Casimir bounds for spins 1 and 3/2 on a triangulated polyhedron with 10 vertices

Sites 1, 2, 5, 6, 8, 10 have spin s = 1; sites 3, 4, 7, 9 have spin s = 3/2. H = Σ J Sᵢ·Sⱼ over 24 bonds:
J = 1 on the path 1–2–…–10, 1–3, 1–7, 1–8, 2–6, 2–7, 3–6, 3–8, 4–6, 4–8, 4–10, 5–9, 5–10, 6–9, 7–9, 8–10
Bound E₀, the lowest of its 186,624 energies, by splitting H into solvable pieces.

Bounds are rounded outwards (lower ones down, upper ones up). Gaps, the slack and its shares come from the printed numbers.

If H is a sum of pieces, E₀ is at least the sum of their lowest eigenvalues. S(A) sums the spins on the sites A, so S(A)² = Σ s(s+1) + 2Σ Sᵢ·Sⱼ. Two such spins of sizes a and b, coupled to c (written a ⊗ b → c), have S(A)·S(B) = [c(c+1) − a(a+1) − b(b+1)]/2. Images are under the 8 symmetries generated by (1 2)(5 10)(6 8), (1 10)(2 5)(3 4)(7 9) and (3 7)(4 9).

Minimizing each bond, E₀ ≥ −6×1×(1 + 1) − 16×1×(3/2 + 1) − 2×(3/2)×(3/2 + 1) = −59.5. That would need S₆·S(2,3,4,5,7,9) = −2×2 − 4×2.5 = −14, below its minimum −9.

A star is a site with some of its neighbours. A linear program shares the couplings among stars:
  0.5 S₆·S(2,3,4,5,7,9) ≥ −0.5×1×(8 + 1) = −4.5; likewise S₈·S(1,3,4,7,9,10)
  0.5 S₃·S(1,2,4,6,8) ≥ −0.5×(3/2)×(11/2 + 1) = −4.875; likewise S₄·S(3,5,6,8,10), S₇·S(1,2,6,8,9) and S₉·S(5,6,7,8,10)
  0.5 S₁·S(2,3,7,8) ≥ −0.5×1×(5 + 1) = −3; likewise S₂·S(1,3,6,7), S₅·S(4,6,9,10) and S₁₀·S(4,5,8,9)
Pairs in several pieces get their full J: 2×0.5 = 1 on 1–2, 1–3, 1–8, 3–4, 3–6 (and pairs equivalent by symmetry). So E₀ ≥ −2×4.5 − 4×4.875 − 4×3 = −40.5. No weights do better: ⟨Sᵢ·Sⱼ⟩ = −1.5 on 1–2, 1–3, 1–7, 1–8, 2–3, 2–6, 2–7, 3–6, 3–8, 4–5, 4–6, 4–8, 4–10, 5–6, 5–9, 5–10, 6–7, 6–9, 7–8, 8–9, 8–10, 9–10; −3.75 on 3–4, 7–9 obeys all such inequalities at this energy. But it makes S(3,4,6)² = 9.5 + 2×(−3.75 − 2×1.5) = −4, below its minimum 0.

Adding triangles:
  0.25 S(1,2,3)² ≥ 0.25×(1/2)×(3/2) = 0.1875; likewise S(1,2,7)², S(4,5,10)² and S(5,9,10)²
  0.25 S(1,3,8)² ≥ 0.25×(1/2)×(3/2) = 0.1875 [8 images]
  0.25 S(3,4,6)² ≥ 0; likewise S(3,4,8)², S(6,7,9)² and S(7,8,9)²
Pairs in several pieces get their full J: 2×0.5 = 1 on 1–2, 1–3, 1–8, 3–4, 3–6 (and pairs equivalent by symmetry). Subtract the squares' s(s+1) terms, 7×2 + 5×3.75 = 32.75. So E₀ ≥ 4×0.1875 + 8×0.1875 − 32.75 = −30.5. Bicliques such as S(3,7)·S(1,2,6,8) gain nothing.

S(A)², S(B)² and S(A)·S(B) commute, so mixed pieces are solvable too, bonded or not:
  (3/8) S₆·S(2,3,4,5,7,9) + (1/16) S(2,3,4,5,7,9)² is least at 1 ⊗ 3 → 2: (3/8)×(−4) + (1/16)×12 = −3/4 [2 images]
  (3/8) S₃·S(1,2,4,6,8) + (1/16) S(1,2,4,6,8)² is least at 3/2 ⊗ 9/2 → 3: (3/8)×(−33/4) + (1/16)×(99/4) = −99/64 [4 images]
  (1/4) S₁·S(2,3,7,8) + (1/24) S(2,3,7,8)² is least at 1 ⊗ 3 → 2: (1/4)×(−4) + (1/24)×12 = −1/2 [4 images]
  −(1/8) S₁·S(4,6,9,10) + (1/48) S(4,6,9,10)² is least at 1 ⊗ 3 → 4: −(1/8)×3 + (1/48)×12 = −1/8 [4 images]
  −(1/8) S₃·S(5,9,10) + (1/16) S(5,9,10)² is least at 3/2 ⊗ 3/2 → 3: −(1/8)×(9/4) + (1/16)×(15/4) = −3/64 [4 images]
  −(1/4) S₆·S(1,8,10) + (1/16) S(1,8,10)² is least at 1 ⊗ 2 → 3: −(1/4)×2 + (1/16)×6 = −1/8 [2 images]
  −(1/2) S₃·S₇ ≥ −(1/2)×(3/2)×(3/2) = −9/8; likewise S₄·S₉
Pairs in several pieces get their full J: 2×1/4 + 4×1/8 = 1 on 1–2; 3/8 + 1/4 + 2×1/8 + 1/12 + 1/24 = 1 on 1–3; 2×1/8 − 2×1/8 = 0 on 1–4, 1–10, 3–9; 2×1/8 + 1/12 + 1/24 − 1/8 − 1/4 = 0 on 1–6; 3/8 + 1/4 + 3×1/8 = 1 on 1–8; 2×3/8 + 2×1/8 = 1 on 3–4; 2×3/8 + 1/8 + 1/12 + 1/24 = 1 on 3–6; 2×1/8 + 2×1/12 + 2×1/24 − 1/2 = 0 on 3–7; 4×1/8 − 2×1/4 = 0 on 6–8 (and pairs equivalent by symmetry). Subtract the squares' s(s+1) terms, (21/8)×2 + (3/2)×(15/4) = 87/8. So E₀ ≥ −2×3/4 − 4×99/64 − 4×1/2 − 4×1/8 − 4×3/64 − 2×1/8 − 2×9/8 − 87/8 = −95/4.

Any state's mean energy bounds E₀ from above. A collinear state with 3, 5, 7, 10 down frustrates 1–2, 1–8, 2–6, 4–6, 4–8, 5–10, 6–9, 8–9 and gives −2×2.25 − 12×1.5 − 2×1 + 4×1 + 4×1.5 = −14.5. In a coupled state Sᵢ acts as gᵢS(A) (projection theorem), with g = 1 at first. Joining A to B adds the energy K times the product S(A)·S(B), where K = Σ J gᵢgⱼ over the bonds between them:
  Align S(3,7) to 3: g = 1/2.
  Align S(4,9) to 3: g = 1/2.
  Align S(6,8) to 2: g = 1/2.
  S(4,9) with S₅, 3 ⊗ 1 → 2: product (6 − 12 − 2)/2 = −4, K = 2×1×(1/2) = 1, energy −4; g scales by (12 − 4)/6 = 4/3 and −1/3.
  S₁ with S(4,5,9), 1 ⊗ 2 → 3: product (12 − 2 − 6)/2 = 2, K = 0, energy 0; g scales by (2 + 2)/12 = 1/3 and 2/3.
  S₂ with S(3,7), 1 ⊗ 3 → 2: product (6 − 2 − 12)/2 = −4, K = 2×1×(1/2) = 1, energy −4; g scales by (2 − 4)/6 = −1/3 and 4/3.
  S(1,4,5,9) with S(6,8), 3 ⊗ 2 → 3: product (12 − 12 − 6)/2 = −3, K = 1×(1/3)×(1/2) + 4×1×(4/9)×(1/2) + 1×(−2/9)×(1/2) = 17/18, energy −17/6; g scales by (12 − 3)/12 = 3/4 and 1/4.
  S(2,3,7) with S₁₀, 2 ⊗ 1 → 3: product (12 − 6 − 2)/2 = 2, K = 0, energy 0; g scales by (6 + 2)/12 = 2/3 and 1/3.
  S(1,4,5,6,8,9) with S(2,3,7,10), 3 ⊗ 3 → 0: product (0 − 12 − 12)/2 = −12, K = 187/216, energy −187/18.
So E₀ ≤ −2×4 − 17/6 − 187/18 = −191/9, with S = 0.

method | certified E₀ | relative gap to −22.442
24 bonds | ≥ −59.500 | 165%
+ 262 stars | ≥ −40.500 | 80%
+ 16 triangles | ≥ −30.500 | 36%
+ 51 bicliques | ≥ −30.500 | 36%
22 pieces as above | ≥ −23.750 | 5.8%
best mixed pieces found (0.4 s) | ≥ −23.607 | 5.2%
SDP, ⟨O†O⟩ ≥ 0 for O linear in the spins (12 moments, <0.1 s) | ≥ −30.190 | 35%
SDP, O quadratic (192 moments, 0.2 s) | ≥ −23.010 | 2.5%
collinear | ≤ −14.500 | 35%
coupled | ≤ −21.222 | 5.4%
matrix-product state (78 multiplets kept, S = 0, 0.7 s) | ≤ −22.442 | 0

Uncertified ⟨Sᵢ·Sⱼ⟩, averaged over images, in the matrix-product state (coupled state in brackets): 0.93 (0.67) on 1–2, −1.83 (−1.67) on 1–3, 0.07 (−0.08) on 1–8, −1.46 (−1.78) on 3–4, −0.88 (−0.67) on 3–6. The last split's slack, −22.442 + 23.75 = 1.308, divides among its pieces by how far their means in that state (from unrounded correlations) exceed their minima:
piece | mean | minimum | share with images
−0.125 S₃·S(5,9,10) + 0.0625 S(5,9,10)² | 0.025 | −3/64 | 22%
0.25 S₁·S(2,3,7,8) + (1/24) S(2,3,7,8)² | −0.431 | −0.5 | 21%
−0.125 S₁·S(4,6,9,10) + (1/48) S(4,6,9,10)² | −0.078 | −0.125 | 14%
0.375 S₃·S(1,2,4,6,8) + 0.0625 S(1,2,4,6,8)² | −1.504 | −99/64 | 13%
0.375 S₆·S(2,3,4,5,7,9) + 0.0625 S(2,3,4,5,7,9)² | −0.672 | −0.75 | 12%
−0.25 S₆·S(1,8,10) + 0.0625 S(1,8,10)² | −0.047 | −0.125 | 12%
−0.5 S₃·S₇ | −1.088 | −1.125 | 6%